Fermions at fillings 2/7, 4/9 and 3/5 of the lowest Landau level, with V₃ = 1 and V₇ = 0.3

Spin-polarized fermions on the infinite plane are confined to the lowest Landau level, with ν particles per flux quantum. A pair with relative angular momentum m costs Vₘ, with V₃ = 1 and V₇ = 0.3, and all others zero. We bound e, the least energy per particle, in this projected model.

Bounds are rounded outwards: lower ones down, and upper ones (the trial states' energies) up. Gaps and percentages come from the printed numbers.

The guiding centres Rⱼ have a structure factor s = ⟨|Σⱼ exp(ik·Rⱼ)|²⟩/N ≥ 0, averaged over angles and without the mean density's peak. Write x = k² and [f] = ∫s f exp(−x/2) dx. A particle has on average aₘ = 2ν − 2(−1)ᵐ + [Lₘ] ≥ 0 partners of relative angular momentum m, with Laguerre's Lₘ(x). The statistics make aₘ = 0 for even m. Pairs of holes can't be negative in number either, so aₘ ≥ 8 − 4/ν for odd m. With U = L₃ + 0.3L₇ = 13/10 − (51/10)x + (93/20)x² − (23/12)x³ + (7/16)x⁴ − (21/400)x⁵ + (7/2400)x⁶ − (1/16800)x⁷, e = ½ΣVₘaₘ = 1.3ν + 1.3 + [U]/2. Since s ≥ 0, any W ≤ U has [W] ≤ [U]. A certificate is a W whose moment the constraints bound from below. Interval arithmetic proves each inequality for all x > 0.

Those are the pair constraints. For three-fermion operators O, ⟨O†O + OO†⟩ ≥ 0 gives matrix conditions on the same unknowns. T2 is for a pair with odd m and a hole with angular momentum j about it, up to some m + j. Its diagonal is aₘ/4 + [ψ] ≥ 1, where ψ = 2(i!/(i + l)!) xˡ Lᵢ⁽ˡ⁾(x)² exp(−x/2), i = min(m, j) and l = |m − j|. T1 is for three particles, up to some total angular momentum, and starts with 3a₁ + a₃ ≥ 16 − 16/(3ν).

ν = 2/7. No short certificate was found that gains much.

ν = 4/9. No short certificate was found that gains much.

ν = 3/5. Take W = U.

So [W] = −182/75 + (a₃ − 4/3) + 0.3(a₇ − 4/3), and e ≥ 2.08 − 91/75 = 13/15.

Upper bounds come from Hartree–Fock states. Uniform occupation gives 2νΣVₘ, and each density wave adds its direct energy less its exchange. Laughlin's 1/p state has aₘ = 0 for m < p, so its energy is at most the largest that the constraints then allow. Three crystals that converged poorly are left out.

State | ν = 2/7 | ν = 4/9 | ν = 3/5
uniform occupation | 0.743 | 1.156 | 1.560
stripes | 0.437 (period 6.9) | 0.766 (period 6.6) | 1.303 (period 6.8)
triangular crystal of 2-particle bubbles | 0.248 | 0.954 | 1.354 (of holes)
triangular crystal of 3-particle bubbles | 0.334 | 0.844 | 1.306 (of holes)
triangular crystal of 4-particle bubbles | 0.465 | 0.815 | 1.317 (of holes)
Laughlin fluid | 1.946 (1/3 with quasiholes) | – | –
domains of Laughlin's 1/3 and 2/3 | – | 2.110 | 2.237

Optimized lower bounds follow, first from the pair constraints up to a given m, and last with one group of them left out.

Constraints | ν = 2/7 | ν = 4/9 | ν = 3/5 | Time
m ≤ 7 | 0 | 0 | 0.866 | 0.02 s
m ≤ 11 | 0 | 0 | 0.866 | 0.02 s
m ≤ 15 | 0 | 0 | 0.866 | 0.04 s
m ≤ 19 | 0 | 0 | 0.866 | 0.04 s
pairs and T1 to 15 | 0 | 0 | 0.866 | 0.05 s
pairs and T2 to 4 | 0 | 0 | 0.866 | 0.04 s
pairs and T2 to 10 | 0 | 0.210 | 0.880 | 0.6 s
pairs and T1 to 15 and T2 to 16 | 0 | 0.289 | 0.925 | 1.9 s
m ≤ 19 without aₘ ≥ 0 | −1.576 | −0.648 | 0.866 | –
m ≤ 19 without hole pairs | – | – | 0.261 | –

With gaps relative to the best trial energy:
At ν = 2/7, 0 ≤ e ≤ 0.248 (100%); these constraints give only the trivial lower bound.
At ν = 4/9, 0.289 ≤ e ≤ 0.766 (62%); T1 and T2 close 38% of the gap that pairs leave.
At ν = 3/5, 0.925 ≤ e ≤ 1.303 (29%); T1 and T2 close 14% of the gap that pairs leave.

The first amplitudes at the relaxations' optima are uncertified. They're left out for ν = 2/7 and ν = 4/9.

m | 1 | 3 | 5 | 7
ν = 3/5: aₘ with pair constraints | 2.80 | 1.33 | 3.25 | 1.33
with T1 and T2 | 2.23 | 1.41 | 3.30 | 1.47
in the best trial state | 2.46 | 1.95 | 1.96 | 2.18